# A lower bound from sets of anticommuting Pauli strings: the π electrons of oxirene

Oxirene (C₂H₂O, SMILES C1=CO1, with its heavy atoms numbered from the left). Bond lengths in Å: C1–C2 1.27. We keep 4 electrons in 3 localized RHF/6-31G orbitals, and freeze the other 18. Filled in the mean field: 1 = p(O), 2 = π(C1–C2). Empty: 3 = π*(C1–C2). Only the repulsion integrals that round to at least 20 millihartree in size are kept, and the mean field of the others is included in h.

H = Σ h_pq E_pq + ½ Σ (pq|rs) (E_pq E_rs − δ_qr E_ps), where E_pq = a†_p↑ a_q↑ + a†_p↓ a_q↓. It is defined by these rounded integrals, in units of 5 millihartree, with h_pq = h_qp and (pq|rs) = (qp|rs) = (rs|pq). Any others are zero.
h11 = −384, h22 = −308, h33 = −247, h12 = −25
(11|11) = 160, (11|22) = 63, (11|33) = 63, (22|22) = 95, (22|33) = 96, (33|33) = 101
(23|23) = 30

Proved bounds are rounded outwards, and the gaps between them come from the printed numbers. Means, estimates and other approximate numbers below are rounded one at a time, so a list of them can miss its exact total in the last digit, and one that shows as zero may just be small. The bounds and gains that are used to compare choices come from unrounded coefficients, so a proof with rounded ones can differ from them. Choices that are combined are tuned again together, so their gains do not simply add.

The aim is to bound the lowest energy E with two up and two down electrons from below, mainly by using which terms of H anticommute.

## Pauli strings

Give each spin orbital a qubit, and write a string as its 3 up qubits, a dot and its 3 down qubits. The Jordan–Wigner mapping turns an occupation into (1 − Z)/2, and a hop a†_p a_q + a†_q a_p into (XZ…ZX + YZ…ZY)/2, running from p to q. With fixed numbers of up and down electrons, exchanging X and Y in a half that has an even number of each, as all of ours do, leaves a string's mean unchanged, and so does exchanging the two halves, in a ground state that is even or odd under reversing all spins. So we may add up the coefficients of such equivalent strings, and later use whichever of them is convenient. Then E is the mean, in that ground state, of
−643 + 178 ZII·III + 116.5 IZI·III + 52.5 IIZ·III + 31.5 ZZI·III + 31.5 ZIZ·III + 40 ZII·ZII + 31.5 ZII·IZI + 31.5 ZII·IIZ + 33 IZZ·III + 23.75 IZI·IZI + 48 IZI·IIZ + 25.25 IIZ·IIZ − 50 XXI·III + 30 IXX·IXX

Each string P has P² = 1, so 1 ± P = (1 ± P)²/2 is a square. Bounding every string by itself gives E ≥ −643 − 723 = −1366.

## A trial state

H is small enough to diagonalize numerically, so we use the ground state and its energy to choose a short trial state, allowing up to nine configurations and 36 determinants in all. For an upper bound, mix these configurations, where |↑↓2⟩ means a†_1↑ a†_2↓ a†_3↑ a†_3↓ acting on the vacuum, and so on:
φ1 = |220⟩
φ2 = |202⟩
φ3 = |↑↓2⟩ − |↓↑2⟩
The determinant |220⟩ has the energy −2·384 − 2·308 + 160 + 95 + 4·63 = −877. By the Slater–Condon rules, the lower triangle of ⟨φi|H + 877|φj⟩ is
φ1: 0
φ2: 30, 128
φ3: 0, −50, 286
Take ψ = 20 φ1 − 5 φ2 − φ3. Then ⟨ψ|H + 877|ψ⟩ = −3014 and ⟨ψ|ψ⟩ = 427, so E ≤ −877 − 3014/427 ≤ −884.05.

## Using the numbers of electrons

A term c P wastes |c| + c ⟨P⟩, which we work out, like the later slacks and sums of squares, from unrounded means. In ψ, the strings with only Z waste about 417.2, and the others waste 64.8. But the numbers of electrons are fixed, so
M↑ = 1 + ZII·III + IZI·III + IIZ·III
is zero. So we can add ½ (M B + B M) for any B, which is the product M B without the pairs of strings that anticommute. Each string in B adds its coefficient to all its products with a single Z, so it can reduce several of them at once. We can also subtract a product (1 ± P)(1 ± P′) of commuting strings, which is a square, and wastes little if one factor nearly vanishes in ψ. We let B have a constant, each single Z and each hop with a nonzero (pq|rr), and allow every product in which P and P′ are single Z, or are ZZ that share a Z. We expect good multiples to cancel the strings whose signs are wrong for ψ, and to leave large ones with the right sign, as the next step will need those. To find the multiples, we don't use ψ, but look ahead, and tune them for a high bound together with sets of anticommuting strings of any size, with a small penalty on the products. We keep those multiples throughout, though others may suit single strings or pairs better. With multiples that were tuned numerically, together with anticommuting sets, adding
M↑ (−23 − 6.75 ZII·III − 24.75 IZI·III − 7.75 IIZ·III − 7.75 III·ZII − 23.75 III·IZI − 23.75 III·IIZ)
and subtracting
32.25(1 + ZII·III)(1 + III·ZII) + (1 − IIZ·III)(1 − III·IIZ) + 0.5(1 + IZZ·III)(1 + IZI·IIZ)
leaves the constant −739 and these strings.

| string | coefficient | mean in ψ |
| --- | --- | --- |
| ZII·III | 76 | −1.00 |
| IZI·III | 45 | −0.88 |
| ZIZ·III | 17 | −0.88 |
| XXI·III | −50 | 0.02 |
| IXX·IXX | 30 | −0.47 |

The products waste about 0.3. Now the strings with only Z waste about 7.9 and the others 64.8, and bounding each by itself gives E ≥ −739 − 218 = −957.

## Pairs of anticommuting strings

Two strings anticommute when the number of places at which they have different letters, neither of them I, is odd. If all the strings in A = Σ c P anticommute with each other, their cross terms cancel and A² = Σ c². So for any r ≥ √(Σ c²), r + A ≥ (r + A)²/2r ≥ 0, and the whole set costs r in place of Σ |c|. We take r to be that root, rounded up. A small term x that joins a large term z then adds only about x²/2z. So we expect a string whose mean is small to do best with a partner that is large and already has the right sign. A large string can be divided among several sets, and it is best divided in proportion to the sizes of its partners.

Searching numerically through the six inequivalent pairs for the best bound, and then dropping any that add little, gives these.

| set | r | slack in ψ |
| --- | --- | --- |
| 76 ZII·III − 50 XXI·III | 90.98 | 14.17 |
| 45 IZI·III + 21.8 IYY·IXX | 50.01 | 0.28 |
| 17 ZIZ·III + 8.2 IYY·IXX | 18.88 | 0.11 |

Hence E ≥ −739 − 90.98 − 50.01 − 18.88 = −898.87.

## Larger sets

The same square shows that the means of anticommuting strings obey the uncertainty relation Σ ⟨P⟩² ≤ 1. The bound above, with its best shares, would be reached if each string had the mean −c/r of its set, or ±1 outside any set. A larger set can help only if those means break the relation. Repeat the numerical search, with sets of any size. Its result includes two larger sets. The table has those. The last column is what each would add alone to the pairs' bound (computed, not proved).

| source | strings | means that reach the bound | their sum of squares | the same sum in ψ | gain |
| --- | --- | --- | --- | --- | --- |
| the search | IZI·III, XXI·III, IYY·IXX | −0.90, 0.55, −0.44 | 1.30 | 0.99 | 5.4 |
| the search | ZIZ·III, XXI·III, IYY·IXX | −0.90, 0.55, −0.44 | 1.30 | 0.99 | 2.6 |

In full, that search gives these sets.

| set | r | slack in ψ |
| --- | --- | --- |
| 76 ZII·III − 26.2 XXI·III | 80.39 | 4.13 |
| 45 IZI·III − 17.3 XXI·III + 21.8 IYY·IXX | 52.92 | 2.78 |
| 17 ZIZ·III − 6.5 XXI·III + 8.2 IYY·IXX | 19.97 | 1.05 |

Hence E ≥ −739 − 80.39 − 52.92 − 19.97 = −892.28.

## Result

So −892.28 ≤ E ≤ −884.05 is proved for this Hamiltonian. The window is 8.23 wide (about 41 millihartree). Diagonalizing in floating point gives E ≈ −884.11, which isn't part of the proof.

# The same method for the π electrons of oxirene with its C1–O bond stretched to 1.70 Å

Oxirene (C₂H₂O, SMILES C1=CO1, with its heavy atoms numbered from the left), with its C1–O bond stretched from 1.46 to 1.70 Å. Bond lengths in Å: C1–C2 1.28. We keep 4 electrons in 3 localized RHF/6-31G orbitals, and freeze the other 18. Filled in the mean field: 1 = p(O), 2 = π(C1–C2). Empty: 3 = π*(C1–C2). Only the repulsion integrals that round to at least 20 millihartree in size are kept, and the mean field of the others is included in h.

H = Σ h_pq E_pq + ½ Σ (pq|rs) (E_pq E_rs − δ_qr E_ps), where E_pq = a†_p↑ a_q↑ + a†_p↓ a_q↓. It is defined by these rounded integrals, in units of 5 millihartree, with h_pq = h_qp and (pq|rs) = (qp|rs) = (rs|pq). Any others are zero.
h11 = −373, h22 = −306, h33 = −249, h12 = −23, h13 = −11, h23 = 7
(11|11) = 152, (11|22) = 61, (11|33) = 68, (22|22) = 95, (22|33) = 94, (33|33) = 100
(13|13) = 5, (23|23) = 28
(11|13) = 18, (11|23) = −6, (22|13) = −6, (22|23) = 5, (33|13) = −6, (33|23) = −6
(12|23) = −5

The aim is to bound the lowest energy E with two up and two down electrons from below, mainly by using which terms of H anticommute.

## Pauli strings

Give each spin orbital a qubit, and write a string as its 3 up qubits, a dot and its 3 down qubits. With fixed numbers of up and down electrons, exchanging X and Y in a half that has an even number of each, as all of ours do, leaves a string's mean unchanged, and so does exchanging the two halves, in a ground state that is even or odd under reversing all spins. So we may add up the coefficients of such equivalent strings, and later use whichever of them is convenient. Then E is the mean, in that ground state, of
−634.75 + 170.5 ZII·III + 117.5 IZI·III + 53.5 IIZ·III + 30.5 ZZI·III + 31.5 ZIZ·III + 38 ZII·ZII + 30.5 ZII·IZI + 34 ZII·IIZ + 33 IZZ·III + 23.75 IZI·IZI + 47 IZI·IIZ + 25 IIZ·IIZ − 46 XXI·III + XIX·III − 17 XZX·III − 18 XZX·ZII + 6 XZX·IZI + 6 XZX·IIZ + IXX·III + 6 ZXX·III + 6 IXX·ZII − 5 IXX·IZI + 6 IXX·IIZ − 10 XXI·IXX + 5 XZX·XZX + 28 IXX·IXX

Bounding every string by itself gives E ≥ −634.75 − 795.75 = −1430.5.

## A trial state

H is small enough to diagonalize numerically, so we use the ground state and its energy to choose a short trial state, allowing up to nine configurations and 36 determinants in all. For an upper bound, mix these configurations, where |↑↓2⟩ means a†_1↑ a†_2↓ a†_3↑ a†_3↓ acting on the vacuum, and so on:
φ1 = |220⟩
φ2 = |202⟩
φ3 = |↑↓2⟩ − |↓↑2⟩
The determinant |220⟩ has the energy −2·373 − 2·306 + 152 + 95 + 4·61 = −867. By the Slater–Condon rules, the lower triangle of ⟨φi|H + 867|φj⟩ is
φ1: 0
φ2: 28, 137
φ3: 0, −46, 284
Take ψ = 50 φ1 − 10 φ2 − 2 φ3. Then ⟨ψ|H + 867|ψ⟩ = −15004 and ⟨ψ|ψ⟩ = 2608, so E ≤ −867 − 15004/2608 ≤ −872.75.

## Using the numbers of electrons

A term c P wastes |c| + c ⟨P⟩, which we work out, like the later slacks and sums of squares, from unrounded means. In ψ, the strings with only Z waste about 408.2, and the others waste 149.6. But the numbers of electrons are fixed, so
M↑ = 1 + ZII·III + IZI·III + IIZ·III
is zero. So we can add ½ (M B + B M) for any B, which is the product M B without the pairs of strings that anticommute. With multiples that were tuned numerically, together with anticommuting sets, adding
M↑ (−32.25 − 13.5 ZII·III − 17 IZI·III − 1.5 IIZ·III − 10.75 III·ZII − 23.75 III·IZI − 23.25 III·IIZ − 6 III·IXX)
and subtracting
27.25(1 + ZII·III)(1 + III·ZII) + 1.75(1 − IIZ·III)(1 − III·IIZ)
leaves the constant −728 and these strings.

| string | coefficient | mean in ψ |
| --- | --- | --- |
| ZII·III | 59.5 | −1.00 |
| IZI·III | 44.5 | −0.92 |
| ZIZ·III | 16.5 | −0.92 |
| ZII·IZI | −4 | 0.92 |
| IZZ·III | 14.5 | −1.00 |
| XXI·III | −46 | 0.02 |
| XIX·III | 1 | 0.00 |
| XZX·III | −17 | 0.00 |
| XZX·ZII | −18 | 0.00 |
| XZX·IZI | 6 | 0.00 |
| XZX·IIZ | 6 | 0.00 |
| IXX·III | −5 | 0.00 |
| ZXX·III | 6 | 0.00 |
| IXX·IZI | −11 | 0.00 |
| XXI·IXX | −10 | 0.00 |
| XZX·XZX | 5 | 0.00 |
| IXX·IXX | 28 | −0.38 |

The products waste about 0.3. Now the strings with only Z waste about 5.4 and the others 147.6, and bounding each by itself gives E ≥ −728 − 298 = −1026.

## Pairs of anticommuting strings

Searching numerically through the 97 inequivalent pairs for the best bound, and then dropping any that add little, gives these.

| set | r | slack in ψ |
| --- | --- | --- |
| 28.2 ZII·III − 29 XXI·III | 40.46 | 11.90 |
| 11.6 ZIZ·III − 11.9 XXI·III | 16.62 | 5.76 |
| 16.6 ZII·III − 17 XZX·III | 23.77 | 7.22 |
| 8.9 ZII·III − 9.1 XZX·ZII | 12.73 | 3.86 |
| 8.7 IZZ·III − 8.9 XZX·ZII | 12.45 | 3.78 |
| 5.8 IZZ·III + 6 XZX·IZI | 8.35 | 2.57 |
| 5.8 ZII·III + 6 XZX·IIZ | 8.35 | 2.57 |
| 4.9 ZIZ·III − 5 IYY·III | 7.01 | 2.50 |
| 11.3 IZI·III − 11 IYY·IZI | 15.77 | 5.37 |
| 6 ZXX·III − 5.8 XXI·IXX | 8.35 | 8.35 |
| −5.1 XXI·III + 5 XZX·XZX | 7.15 | 7.07 |
| 4.3 IZI·III − 4.2 IYY·XXI | 6.02 | 2.06 |
| 28.9 IZI·III + 28 IYY·IYY | 40.24 | 2.91 |

That leaves, outside any set,
−4 ZII·IZI + XIX·III
whose sizes add up to 5, with a slack of about 1.31 in ψ.
Hence E ≥ −728 − 40.46 − 16.62 − 23.77 − 12.73 − 12.45 − 8.35 − 8.35 − 7.01 − 15.77 − 8.35 − 7.15 − 6.02 − 40.24 − 5 = −940.27.

## Larger sets

Repeat the numerical search, with sets of any size. Its result includes seven larger sets. The table has the three with the largest r, and for comparison four random sets, cut to their three largest strings. The last column is what each would add alone to the pairs' bound (computed, not proved).

| source | strings | means that reach the bound | their sum of squares | the same sum in ψ | gain |
| --- | --- | --- | --- | --- | --- |
| the search | IZI·III, XXI·III, IYY·IZI, IYY·XXI, IYY·IYY | −0.72, 0.72, 0.70, 0.70, −0.70 | 2.48 | 0.99 | 22.0 |
| the search | ZII·III, XXI·III, XZX·ZII, XZX·XZX | −0.70, 0.72, 0.72, −0.70 | 2.00 | 0.99 | 11.8 |
| the search | ZII·III, XXI·III, XZX·III | −0.70, 0.72, 0.72 | 1.51 | 0.99 | 8.9 |
| random | ZIZ·III, XXI·III, IYY·IYY | −0.70, 0.72, −0.70 | 1.48 | 0.99 | 4.5 |
| random | IZZ·III, XZX·ZII, XXI·IXX | −0.70, 0.72, 0.70 | 1.48 | 0.99 | 2.9 |
| random | XIX·III, ZXX·III, IIZ·XZX | −1.00, −0.72, −0.72 | 2.03 | 0.00 | 0.9 |
| random | IXX·IZI, IXX·YYI, IYY·IXX | 0.70, 0.70, −0.70 | 1.45 | 0.15 | 0.8 |

In full, that search gives these sets.

| set | r | slack in ψ |
| --- | --- | --- |
| 28.6 ZII·III − 9.3 XXI·III − 17 XZX·III | 34.55 | 5.90 |
| 8.3 ZIZ·III − 2.7 XXI·III − 5 IYY·III | 10.06 | 2.38 |
| −4 ZII·IZI + 6 XZX·IZI − 2.6 III·XXI + 6 III·ZXX | 9.74 | 6.01 |
| 30.9 ZII·III − 10 XXI·III − 18 XZX·ZII + 3.5 XZX·XZX | 37.3 | 6.34 |
| 14.5 IZZ·III − 4.4 XXI·III + 6 XZX·IIZ + 1.5 XZX·XZX | 16.37 | 1.85 |
| 44.5 IZI·III − 14.3 XXI·III − 9.3 IYY·IZI − 8.4 IYY·XXI + 23.6 IYY·IYY | 53.85 | 3.63 |
| 8.2 ZIZ·III − 2.7 XXI·III − 1.7 IYY·IZI − 1.6 IYY·XXI + 4.4 IYY·IYY | 9.97 | 0.70 |

That leaves, outside any set,
XIX·III
whose sizes add up to 1, with a slack of about 1.00 in ψ.
Hence E ≥ −728 − 34.55 − 10.06 − 9.74 − 37.3 − 16.37 − 53.85 − 9.97 − 1 = −900.84.

## Result

So −900.84 ≤ E ≤ −872.75 is proved for this Hamiltonian. The window is 28.09 wide (about 140 millihartree). Diagonalizing in floating point gives E ≈ −873.08, which isn't part of the proof.

# The same method for the out-of-plane π electrons of oxirene with its C1–O bond stretched to 1.90 Å

Oxirene (C₂H₂O, SMILES C1=CO1, with its heavy atoms numbered from the left), with its C1–O bond stretched from 1.46 to 1.90 Å. Bond lengths in Å: C1–C2 1.30. We keep 4 electrons in 3 localized RHF/6-31G orbitals, and freeze the other 18. Filled in the mean field: 1 = p(O), 2 = π(C1–C2). Empty: 3 = π*(C1–C2). Only the repulsion integrals that round to at least 20 millihartree in size are kept, and the mean field of the others is included in h.

H = Σ h_pq E_pq + ½ Σ (pq|rs) (E_pq E_rs − δ_qr E_ps), where E_pq = a†_p↑ a_q↑ + a†_p↓ a_q↓. It is defined by these rounded integrals, in units of 5 millihartree, with h_pq = h_qp and (pq|rs) = (qp|rs) = (rs|pq). Any others are zero.
h11 = −355, h22 = −303, h33 = −251, h12 = −21, h13 = −12, h23 = 11
(11|11) = 141, (11|22) = 59, (11|33) = 76, (22|22) = 98, (22|33) = 88, (33|33) = 100
(13|13) = 12, (23|23) = 24
(11|13) = 24, (11|23) = −10, (22|13) = −9, (22|23) = 10, (33|12) = 4, (33|13) = −7, (33|23) = −10
(12|23) = −6

The aim is to bound the lowest energy E with two up and two down electrons from below, mainly by using which terms of H anticommute.

## Pauli strings

Give each spin orbital a qubit, and write a string as its 3 up qubits, a dot and its 3 down qubits. With fixed numbers of up and down electrons, exchanging X and Y in a half that has an even number of each, as all of ours do, leaves a string's mean unchanged, and so does exchanging the two halves, in a ground state that is even or odd under reversing all spins. So we may add up the coefficients of such equivalent strings, and later use whichever of them is convenient. Then E is the mean, in that ground state, of
−619.25 + 155.5 ZII·III + 119 IZI·III + 55 IIZ·III + 29.5 ZZI·III + 32 ZIZ·III + 35.25 ZII·ZII + 29.5 ZII·IZI + 38 ZII·IIZ + 32 IZZ·III + 24.5 IZI·IZI + 44 IZI·IIZ + 25 IIZ·IIZ − 34 XXI·III − 4 XXZ·III − 4 XXI·IIZ + 3 XIX·III − 19 XZX·III − 24 XZX·ZII + 9 XZX·IZI + 7 XZX·IIZ + 2 IXX·III + 10 ZXX·III + 10 IXX·ZII − 10 IXX·IZI + 10 IXX·IIZ − 12 XXI·IXX + 12 XZX·XZX + 24 IXX·IXX

Bounding every string by itself gives E ≥ −619.25 − 813.25 = −1432.5.

## A trial state

H is small enough to diagonalize numerically, so we use the ground state and its energy to choose a short trial state, allowing up to nine configurations and 36 determinants in all. For an upper bound, mix these configurations, where |2↑↓⟩ means a†_1↑ a†_1↓ a†_2↑ a†_3↓ acting on the vacuum, and so on:
φ1 = |220⟩
φ2 = |202⟩
φ3 = |022⟩
φ4 = |2↑↓⟩ − |2↓↑⟩
The determinant |220⟩ has the energy −2·355 − 2·303 + 141 + 98 + 4·59 = −841. By the Slater–Condon rules, the lower triangle of ⟨φi|H + 841|φj⟩ is
φ1: 0
φ2: 24, 150
φ3: 12, 0, 235
φ4: 2, −38, 0, 176
Take ψ = 20 φ1 − 3 φ2 − φ3 − φ4. Then ⟨ψ|H + 841|ψ⟩ = −1907 and ⟨ψ|ψ⟩ = 412, so E ≤ −841 − 1907/412 ≤ −845.62.

## Using the numbers of electrons

A term c P wastes |c| + c ⟨P⟩, which we work out, like the later slacks and sums of squares, from unrounded means. In ψ, the strings with only Z waste about 401.7, and the others waste 185.2. But the numbers of electrons are fixed, so
M↑ = 1 + ZII·III + IZI·III + IIZ·III
is zero. So we can add ½ (M B + B M) for any B, which is the product M B without the pairs of strings that anticommute. With multiples that were tuned numerically, together with anticommuting sets, adding
M↑ (−67.5 − 24.5 ZII·III − 5 IZI·III − 0.5 IIZ·III − 35.25 III·ZII − 24.5 III·IZI + 4 XXI·III + 18.25 III·XZX − 10 III·IXX)
and subtracting
2(1 + ZII·III)(1 − III·IIZ) + 5.5(1 − IIZ·III)(1 − III·IIZ) + 19.5(1 + IZZ·III)(1 + IZI·IIZ)
leaves the constant −743.75 and these strings.

| string | coefficient | mean in ψ |
| --- | --- | --- |
| ZII·III | 26.25 | −1.00 |
| IZI·III | 22 | −0.95 |
| ZIZ·III | 7 | −0.95 |
| ZII·IZI | −30.25 | 0.95 |
| ZII·IIZ | 4.75 | −0.95 |
| IZZ·III | 7 | −1.00 |
| XXI·III | −30 | 0.00 |
| XXI·IIZ | −4 | 0.00 |
| XIX·III | 3 | 0.00 |
| XZX·III | −0.75 | 0.00 |
| XZX·ZII | −5.75 | 0.00 |
| XZX·IZI | 27.25 | 0.00 |
| XZX·IIZ | 25.25 | 0.00 |
| IXX·III | −8 | −0.08 |
| ZXX·III | 10 | 0.08 |
| IXX·IZI | −20 | 0.11 |
| XXI·IXX | −12 | 0.00 |
| XZX·XZX | 12 | −0.10 |
| IXX·IXX | 24 | −0.29 |

The products waste about 0.7. Now the strings with only Z waste about 3.4 and the others 173.2, and bounding each by itself gives E ≥ −743.75 − 279.25 = −1023.

## Pairs of anticommuting strings

Searching numerically through the 124 inequivalent pairs for the best bound, and then dropping any that add little, gives these.

| set | r | slack in ψ |
| --- | --- | --- |
| 14.55 ZII·III − 14.5 XXI·III | 20.55 | 6.07 |
| −4 ZII·IZI − 4 XXI·IIZ | 5.66 | 1.87 |
| −5.7 ZII·IZI − 5.75 XZX·ZII | 8.1 | 2.70 |
| 11.7 ZII·III + 11.7 XZX·IZI | 16.55 | 4.91 |
| −15.5 XXI·III + 15.55 XZX·IZI | 21.96 | 21.96 |
| −20.55 ZII·IZI + 20.45 XZX·IIZ | 29 | 9.55 |
| 4.75 ZII·IIZ + 4.8 XZX·IIZ | 6.76 | 2.24 |
| 7 ZIZ·III − 8 IYY·III | 10.64 | 4.64 |
| 9 IZI·III − 9 IYY·IZI | 12.73 | 3.16 |
| 10 ZXX·III − 12 XXI·IXX | 15.63 | 16.46 |
| 7 IZZ·III + 12 XZX·XZX | 13.9 | 5.77 |
| 13 IZI·III + 13 IYY·IYY | 18.39 | 2.30 |
| −11 IYY·IZI + 11 IYY·IYY | 15.56 | 11.18 |

That leaves, outside any set,
3 XIX·III − 0.75 XZX·III
whose sizes add up to 3.75, with a slack of about 3.75 in ψ.
Hence E ≥ −743.75 − 20.55 − 5.66 − 8.1 − 16.55 − 21.96 − 29 − 6.76 − 10.64 − 12.73 − 15.63 − 13.9 − 18.39 − 15.56 − 3.75 = −942.93.

## Larger sets

Repeat the numerical search, with sets of any size. Its result includes nine larger sets. The table has the three with the largest r, and for comparison four random sets, cut to their three largest strings. The last column is what each would add alone to the pairs' bound (computed, not proved).

| source | strings | means that reach the bound | their sum of squares | the same sum in ψ | gain |
| --- | --- | --- | --- | --- | --- |
| the search | ZII·IZI, XXI·III, XZX·IZI, IZI·IXX, IYY·XXI, IYY·IYY | 0.71, 0.71, −0.71, 0.71, 0.77, −0.71 | 3.09 | 0.99 | 23.8 |
| the search | ZII·III, XXI·III, XZX·IIZ, XZX·XZX | −0.71, 0.71, −0.71, −0.86 | 2.25 | 1.00 | 9.7 |
| the search | ZII·IZI, XZX·IIZ, IIZ·XXI, III·ZXX, XZX·YZY, IXX·XXI | 0.71, −0.71, 0.71, −0.64, −0.86, 0.77 | 3.25 | 0.91 | 19.9 |
| random | IZI·III, IYY·III, XXI·IXX | −0.71, 0.75, 0.77 | 1.66 | 0.91 | 1.5 |
| random | ZII·IZI, IYY·YYI, IYY·IXX | 0.71, 0.77, −0.71 | 1.59 | 0.98 | 2.3 |
| random | XZX·ZII, IXX·III, XZX·XZX | 0.71, 0.75, −0.86 | 1.81 | 0.02 | 1.9 |
| random | IYY·IZI, IIZ·XZX, YYI·IXX | 0.71, −0.71, 0.77 | 1.59 | 0.01 | 2.3 |

In full, that search gives these sets.

| set | r | slack in ψ |
| --- | --- | --- |
| 7 IZZ·III − 2.2 XXI·III + 4.7 XZX·IZI | 8.72 | 1.75 |
| 12.3 IZI·III − 3.8 XXI·III − 8 IYY·III | 15.16 | 4.12 |
| 9.5 ZII·III − 3 XXI·III − 5.75 XZX·ZII + 2.7 XZX·XZX | 11.82 | 2.10 |
| 16.75 ZII·III − 5.2 XXI·III + 10.15 XZX·IIZ + 4.8 XZX·XZX | 20.83 | 3.70 |
| −11.8 ZII·IZI + 9.4 XZX·IIZ − 4 IIZ·XXI + 10 III·ZXX + 4.5 XZX·YZY − 3.3 IXX·XXI | 19.36 | 8.58 |
| 4.75 ZII·IIZ − 3 XXI·III + 5.7 XZX·IIZ + 6.3 IZI·XZX − 3.8 IZI·IXX + 4.5 IYY·IYY | 11.77 | 5.54 |
| 9.7 IZI·III − 3 XXI·III − 3.8 IYY·IZI − 2 IYY·XXI + 4.6 IYY·IYY | 11.95 | 0.98 |
| 7 ZIZ·III − 2.2 XXI·III − 2.8 IYY·IZI − 1.5 IYY·XXI + 3.3 IYY·IYY | 8.65 | 0.73 |
| −18.45 ZII·IZI − 7.6 XXI·III + 16.25 XZX·IZI − 9.6 IZI·IXX − 5.2 IYY·XXI + 11.6 IYY·IYY | 30.27 | 8.41 |

That leaves, outside any set,
3 XIX·III − 0.75 XZX·III
whose sizes add up to 3.75, with a slack of about 3.75 in ψ.
Hence E ≥ −743.75 − 8.72 − 15.16 − 11.82 − 20.83 − 19.36 − 11.77 − 11.95 − 8.65 − 30.27 − 3.75 = −886.03.

## Result

So −886.03 ≤ E ≤ −845.62 is proved for this Hamiltonian. The window is 40.41 wide (about 202 millihartree). Diagonalizing in floating point gives E ≈ −845.83, which isn't part of the proof.